²⁰O in the d5/2–s1/2–d3/2 shell model with a surface delta force, spin 2

²⁰O is modelled as four neutrons outside an inert ¹⁶O core, in the finite basis of the orbits 0d5/2, 1s1/2 and 0d3/2 at ε = 0, 0.9 and 5.1 MeV. They interact only through the surface delta force −4πA δ(Ω₁₂), with all radial integrals set to 1 and A = 0.7 MeV. Bound E, the lowest of the 21 levels with spin I = 2.

Bounds are rounded outwards (lower ones down, upper ones up). Gaps come from the printed numbers.

Diagonal elements of the interaction V, in MeV:
d5/2–d5/2, J = 0, 2, 4: −2.10, −0.48, −0.20
d5/2–s1/2, J = 2, 3: −0.84, 0
d5/2–d3/2, J = 1…4: 0, −0.24, 0, −0.80
s1/2–s1/2, J = 0: −0.70
s1/2–d3/2, J = 1, 2: 0, −0.56
d3/2–d3/2, J = 0, 2: −1.40, −0.28
Between J = 0 pairs in d5/2, s1/2, d3/2, V ≈ [−2.10, −1.21, −1.71; −1.21, −0.70, −0.99; −1.71, −0.99, −1.40].

Average over all determinants of (d5/2)⁴. Pair counts times means of the unrounded V are 6·(−0.420) for d5/2–d5/2. With Σε = 0, this centroid, taken without regard to spin, is −2.52.

H is the sum over 6 pairs of V + (ε₁ + ε₂)/3, whose lowest eigenvalues are at least −3.395 (J = 0), −1.655 (J = 2), −0.331 (J = 4) and 0.116 (J = 2). So E ≥ 6·(−3.395) ≥ −20.37. By Yang's bound one pair state holds at most 4·10/(2·12) = 5/3 pairs, so filling the multiplets gives E ≥ (5/3)·(−3.395) + (13/3)·(−1.655) ≥ −12.83.

Minimizing ⟨H⟩ over two-body density matrices that obey necessary conditions gives a lower bound. Coupled to good angular momentum, the matrix has 30 entries, with ⟨I²⟩ = 6 (which fixes the spin only on average). D, Q and G require ⟨O†O⟩ ≥ 0 for O = aa, a†a† and a†a, and T1 and T2 require ⟨O†O + OO†⟩ ≥ 0 for a†a†a† and a†a†a, in blocks labelled by the rank of O. Where a row's optimum clearly violates a block not yet imposed, one is named.
conditions | blocks, largest size | E ≥ | gap | violated eigenvalue | time
D | 5, 5 | −10.53 | 160% | G(1): −0.75 | 20 ms
DQ | 10, 5 | −10.53 | 160% | G(1): −0.75 | 30 ms
DG | 11, 8 | −5.13 | 31% | T2(1/2): −0.086 | 50 ms
DQG | 16, 8 | −5.13 | 31% | T2(1/2): −0.086 | 50 ms
+T1 | 22, 10 | −5.10 | 30% | T2(1/2): −0.058 | 60 ms
+T2 | 29, 32 | −4.91 | 26% | – | 0.1 s
From above, diagonalization (60 states, 10 ms) gives −3.82. So −4.91 ≤ E ≤ −3.82 MeV, with the lower bound from the +T2 row, whose own certificate isn't printed. Gaps to that upper bound are shares of 4.20 MeV, the depth of V's lowest eigenvalue.

In the trial state, the DQG certificate's squares make up its gap of 1.31 MeV (G 94%, D 6%). Of its 6 G blocks, these matter most. Listed, from unrounded values, are the lowest eigenvalue at the DQ optimum, the MeV lost if the block is dropped, its squares' value in the trial state, and the main transitions in its leading square.
block | eigenvalue | loss | value | transitions
(3) | −0.42 | 1.3 | 0.74 | 35% d3/2→d5/2, 26% d5/2→d5/2, 16% s1/2→d5/2
(1) | −0.75 | 1.1 | 0.24 | 70% d3/2→d5/2, 16% d3/2→s1/2, 7% d3/2→d3/2
(2) | −0.34 | 0.048 | 0.25 | 54% d3/2→s1/2, 26% d3/2→d5/2, 9% s1/2→d5/2

The orbits' occupations (uncertified), and the number of pairs in the fullest J = 0 state:
optimum | d5/2 | s1/2 | d3/2 | pairs
DQ | 2.74 | 0.75 | 0.52 | 3.06
DQG | 3.40 | 0.49 | 0.11 | 1.31
+T1 | 3.37 | 0.50 | 0.12 | 1.29
+T2 | 3.45 | 0.45 | 0.10 | 1.16
diagonalization | 3.36 | 0.57 | 0.07 | 0.48

With ⟨H⟩ ≤ −3.82 added, the last rung proves that the lowest state has, on average, 2.30 to 4.00 nucleons in d5/2, 0.00 to 1.58 in s1/2 and 0.00 to 0.56 in d3/2.